A sum of squares for three coupled anharmonic coordinates

(a) A particle in three dimensions has H = −∇² + V with V = 9x⁴ + 2x²y² + y⁴/2 + y²z/2 − x²/4 + z²/4 (ħ²/2m = 1). E₀ is its lowest energy. Enclose E₀ between a sum of squares and a Gaussian.
(b) As in (a), with V = 9x⁴ + 2x²y² + y⁴/2 + y²z/2 − 2x² + z²/4.
(c) As in (a), with V = 9x⁴ + 2x²y² + y⁴/2 + y²z/2 − 4x² + z²/4.

Bounds are rounded outwards (lower ones down, upper ones up). Gaps and percentages come from the rounded numbers as printed.

(a) For any real vector field W, H = ΣAᵢ†Aᵢ + U with Aᵢ = ∂ᵢ + Wᵢ and U = V + div W − |W|². So E₀ ≥ min U.

W = (x/3, y/3, z/3) has div W = 1 and |W|² = x²/9 + y²/9 + z²/9, so
  U = 9x⁴ + 2x²y² + y⁴/2 + y²z/2 − 13x²/36 − y²/9 + 5z²/36 + 1
    = 9(x² + y²/36 − 13/648)² + (71/144)(y² + 36z/71 − 131/1278)² + 3x²y²/2 + (31/2556)(z + 131/62)² + 4183/4464
and E₀ ≥ 4183/4464 > 0.93.

W = (9x/4, 3y/4, z/4) has div W = 13/4 and |W|² = 81x²/16 + 9y²/16 + z²/16, so
  U = 9x⁴ + 2x²y² + y⁴/2 + y²z/2 − 85x²/16 − 9y²/16 + 3z²/16 + 13/4
    = 9(x² + y²/9 − 85/288)² + (7/18)(y² + 9z/14 + 1/28)² + (3/112)(z − 1/3)² + 7565/3072
and E₀ ≥ 7565/3072 > 2.46.

W = (2x, 3y/4, y²/2 + z/2) has div W = 13/4 and |W|² = y⁴/4 + y²z/2 + 4x² + 9y²/16 + z²/4, so
  U = 9x⁴ + 2x²y² + y⁴/4 − 17x²/4 − 9y²/16 + 13/4
    = 9(x² + y²/9 − 17/72)² + (5/36)(y² − 13/40)² + 3499/1280
and E₀ ≥ 3499/1280 > 2.73.

Upper bound. Let ψ² be Gaussian with variances (α, β, δ) and mean (0, 0, z₀), so that its kinetic energy is 1/(4α) + 1/(4β) + 1/(4δ). Here ⟨V⟩ = 27α² + 2αβ + 3β²/2 + z₀β/2 − α/4 + z₀²/4 + δ/4. With α = 1/6, β = 1/3, δ = 1 and z₀ = −1/3, E₀ ≤ (3/2 + 3/4 + 1/4) + (3/4 + 1/9 + 1/6 − 1/18 − 1/24 + 5/18) = 89/24 < 3.71.

So 2.73 ≤ E₀ ≤ 3.71, a gap of 27% of the zero-point energy (3.59). Numerically (uncertified) E₀ ≈ 3.590. On the same scale the lower bounds 0.93, 2.46 and 2.73 miss it by 74%, 31% and 24%, and the upper by 3.3%.

(b) W = (x/3, y/3, z/3) has div W = 1 and |W|² = x²/9 + y²/9 + z²/9, so
  U = 9x⁴ + 2x²y² + y⁴/2 + y²z/2 − 19x²/9 − y²/9 + 5z²/36 + 1
    = 9(x² + y²/18 − 14/81)² + (17/36)(y² + 9z/17 + 10/153)² + x²y² + x² + (1/153)(z − 5/2)² + 223/324
and E₀ ≥ 223/324 > 0.68.

W = (2x, 2y/3, z/3) has div W = 3 and |W|² = 4x² + 4y²/9 + z²/9, so
  U = 9x⁴ + 2x²y² + y⁴/2 + y²z/2 − 6x² − 4y²/9 + 5z²/36 + 3
    = 9(x² + 2y²/27 − 1/3)² + (73/162)(y² + 81z/146)² + 2x²y²/3 + z²/5256 + 2
and E₀ ≥ 2.

W = (2x, y, y²/2 + z/2) has div W = 7/2 and |W|² = y⁴/4 + y²z/2 + 4x² + y² + z²/4, so
  U = 9x⁴ + 2x²y² + y⁴/4 − 6x² − y² + 7/2
    = 9(x² + y²/9 − 1/3)² + (5/36)(y² − 6/5)² + 23/10
and E₀ ≥ 23/10 = 2.3.

Upper bound. Here ⟨V⟩ = 27α² + 2αβ + 3β²/2 + z₀β/2 − 2α + z₀²/4 + δ/4. With α = 1/6, β = 1/3, δ = 1 and z₀ = −1/3, E₀ ≤ (3/2 + 3/4 + 1/4) + (3/4 + 1/9 + 1/6 − 1/18 − 1/3 + 5/18) = 41/12 < 3.42.

So 2.30 ≤ E₀ ≤ 3.42, a gap of 33% of the zero-point energy (3.39). Numerically (uncertified) E₀ ≈ 3.282. On the same scale the lower bounds 0.68, 2.00 and 2.30 miss it by 77%, 38% and 29%, and the upper by 4.1%.

(c) W = (x/3, y/3, z/3) has div W = 1 and |W|² = x²/9 + y²/9 + z²/9, so
  U = 9x⁴ + 2x²y² + y⁴/2 + y²z/2 − 37x²/9 − y²/9 + 5z²/36 + 1
    = 9(x² + y²/18 − 37/162)² + (17/36)(y² + 9z/17 + 19/153)² + x²y² + (1/153)(z − 19/4)² + 487/1296
and E₀ ≥ 487/1296 > 0.37.

W = (5x/3, 2y/3, z/3) has div W = 8/3 and |W|² = 25x²/9 + 4y²/9 + z²/9, so
  U = 9x⁴ + 2x²y² + y⁴/2 + y²z/2 − 61x²/9 − 4y²/9 + 5z²/36 + 8/3
    = 9(x² + y²/18 − 61/162)² + (17/36)(y² + 9z/17 − 11/153)² + x²y² + (1/153)(z + 11/4)² + 1735/1296
and E₀ ≥ 1735/1296 > 1.33.

W = (7x/4, y, z/4 + 1/4) has div W = 3 and |W|² = 49x²/16 + y² + z²/16 + z/8 + 1/16, so
  U = 9x⁴ + 2x²y² + y⁴/2 + y²z/2 − 113x²/16 − y² + 3z²/16 − z/8 + 47/16
    = 9(x² + y²/9 − 113/288)² + (7/18)(y² + 9z/14 − 31/112)² + (3/112)(z + 1/4)² + 1557/1024
and E₀ ≥ 1557/1024 > 1.52.

W = (3x/2, y, y²/2 + z/2) has div W = 3 and |W|² = y⁴/4 + y²z/2 + 9x²/4 + y² + z²/4, so
  U = 9x⁴ + 2x²y² + y⁴/4 − 25x²/4 − y² + 3
    = 9(x² + y²/9 − 25/72)² + (5/36)(y² − 11/10)² + 559/320
and E₀ ≥ 559/320 > 1.74.

Upper bound. Here ⟨V⟩ = 27α² + 2αβ + 3β²/2 + z₀β/2 − 4α + z₀²/4 + δ/4. With α = 1/5, β = 2/5, δ = 1 and z₀ = −2/5, E₀ ≤ (5/4 + 5/8 + 1/4) + (27/25 + 4/25 + 6/25 − 2/25 − 4/5 + 29/100) = 603/200 < 3.02.

So 1.74 ≤ E₀ ≤ 3.02, a gap of 38% of the zero-point energy (3.34). Numerically (uncertified) E₀ ≈ 2.896. On the same scale the lower bounds 0.37, 1.33, 1.52 and 1.74 miss it by 76%, 47%, 41% and 35%, and the upper by 3.7%.